Consistent marginals for a spin-½ chain with XIX, ZZZ and X terms

Each site n ∈ ℤ has a spin ½, with Pauli matrices Xₙ, Yₙ, Zₙ, and

H = Σₙ [−XₙXₙ₊₂ + ZₙZₙ₊₁Zₙ₊₂ + 2 Xₙ].

Bound the ground-state energy per site, e, by requiring a cluster's density matrix to look translation invariant.

Gaps and percentages come from the printed, rounded numbers, unless stated otherwise.

On sites 1…4, sharing each term equally among its copies gives

K = −(1/2) (X₁X₃ + X₂X₄) + (1/2) (Z₁Z₂Z₃ + Z₂Z₃Z₄ + X₁ + X₂ + X₃ + X₄),

whose translates add up to H. The lowest of the 16 levels of K is −3.1249. The lowest is a root of λ³ + λ² − 6λ + 2. So e ≥ −3.1249 (bounds are verified and rounded outwards). Averaged over translations, the true state has the same reduced density matrix (marginal) on sites 1, 2, 3 and on 2, 3, 4, and minimizing ⟨K⟩ under that condition raises the bound to −3.0662. To see what matters, each row below requires one more operator to have the same mean on all its copies in the cluster. Each was picked for its gain and simplicity, from up to 13 tried at that step.

operator | copies' means in the previous optimal density matrix | e ≥ | part of the full gain so far
XₙXₙ₊₁ | 0.968, 1.000, 0.968 | −3.0889 | 61%
Xₙ | −0.979, −0.957, −0.957, −0.979 | −3.0662 | 100%

The multipliers of these conditions add terms that cancel between translates. Rounded, they give the certificate

K′ = −0.5 X₁X₃ − 0.5 X₂X₄ + 0.5 Z₁Z₂Z₃ + 0.5 Z₂Z₃Z₄ − 0.6 X₁ + 1.6 X₂ + 1.6 X₃ − 0.6 X₄ − 0.7 X₁X₂ + 1.4 X₂X₃ − 0.7 X₃X₄.

The lowest of the 16 levels of K′ is −3.0670. The lowest is a root of 25λ³ − 25λ² − 394λ − 252. So e ≥ −3.0670. The last row's −3.0662 uses the multipliers before rounding, in a separate certificate.

On sites 1…5, equal shares give −3.0904, and equal marginals on 1…4 and on 2…5 give −3.0521.

operator | copies' means in the previous optimal density matrix | e ≥ | part of the full gain so far | lost if only this row is dropped (from unrounded values)
Xₙ | −0.983, −0.967, −0.952, −0.967, −0.983 | −3.0608 | 77% | 72%
XₙXₙ₊₁Xₙ₊₂ | −0.973, −0.988, −0.973 | −3.0548 | 93% | 11%
XₙXₙ₊₁Xₙ₊₃ | −0.978, −0.994 | −3.0542 | 95% | 6%
XₙXₙ₊₃ | 0.976, 0.969 | −3.0524 | 99% | 5%

Rounded, the multipliers of these conditions give

K″ = −0.333 X₁X₃ − 0.334 X₂X₄ − 0.333 X₃X₅ + 0.333 Z₁Z₂Z₃ + 0.334 Z₂Z₃Z₄ + 0.333 Z₃Z₄Z₅ − 0.337 X₁ + 0.769 X₂ + 1.688 X₃ + 0.603 X₄ − 0.723 X₅ + 0.064 X₁X₂X₃ − 0.485 X₂X₃X₄ + 0.421 X₃X₄X₅ + 0.549 X₁X₂X₄ − 0.549 X₂X₃X₅ + 0.6 X₁X₄ − 0.6 X₂X₅.

The lowest of the 32 levels of K″ is −3.053701. So e ≥ −3.05371. The last row's −3.0524 uses the multipliers before rounding, and the full −3.0521 uses all the conditions, in separate certificates.

Matrix-product states of bond dimension χ give e ≤ −3.025 (χ = 2), −3.05044 (χ = 4) and −3.05046 (χ = 8 to 32). The best product state found has −3.00000, so the correlation energy is about 0.05046. The table's three lower bounds impose no condition, equal means for the terms of H, and equal marginals. The gap from the third to −3.05046 is given relative to the correlation energy.

cluster | states | no condition | terms of H | marginals | gap | time
1, 2, 3 | 8 | −3.237 | −3.237 | −3.237 | 370% | 0.4 s
1…4 | 16 | −3.1249 | −3.098 | −3.0662 | 31% | 0.02 s
1…5 | 32 | −3.0904 | −3.0589 | −3.0521 | 3.3% | 0.03 s
1…6 | 64 | −3.079 | −3.0540 | −3.0521 | 3.3% | 0.1 s
1…7 | 128 | −3.073 | −3.05132 | −3.05058 | 0.24% | 3 s

Hence −3.05058 ≤ e ≤ −3.05046. The lower bound comes from the marginals on sites 1…7, by a separate certificate that is not printed. On sites 1…7, operators outside H close 86% of the gap left at −3.05132.

uncertified mean | optimum on 4 spins | on 7 | trial state
XₙXₙ₊₂ | 0.980 | 0.979 | 0.979
ZₙZₙ₊₁Zₙ₊₂ | −0.139 | −0.102 | −0.102
Xₙ | −0.974 | −0.984 | −0.985
XₙXₙ₊₁ | 0.981 | 0.989 | 0.990

The optimum has entropy 0.09 bits on sites 1…4 but 0.13 on 1, 2, 3, a drop that no translation-invariant state can have. On 1…7 the drop is 0.028 bits.

With coefficient g on O = Xₙ, equal marginals within sites 1…6 and freshly optimized trial states with χ ≤ 16 give:

g | e ≥ | e ≤ | product state | gap | ⟨O⟩ at the optimum | in the trial state
0.5 | −1.613 | −1.594 | −1.500 | 20% | −0.884 | −0.944
1 | −2.0788 | −2.0728 | −2.0000 | 8.2% | −0.957 | −0.967
2 | −3.0521 | −3.05046 | −3.00000 | 3.3% | −0.983 | −0.985
3 | −4.03936 | −4.03867 | −4.00000 | 1.8% | −0.990 | −0.991
4 | −5.03172 | −5.03136 | −5.00000 | 1.1% | −0.994 | −0.994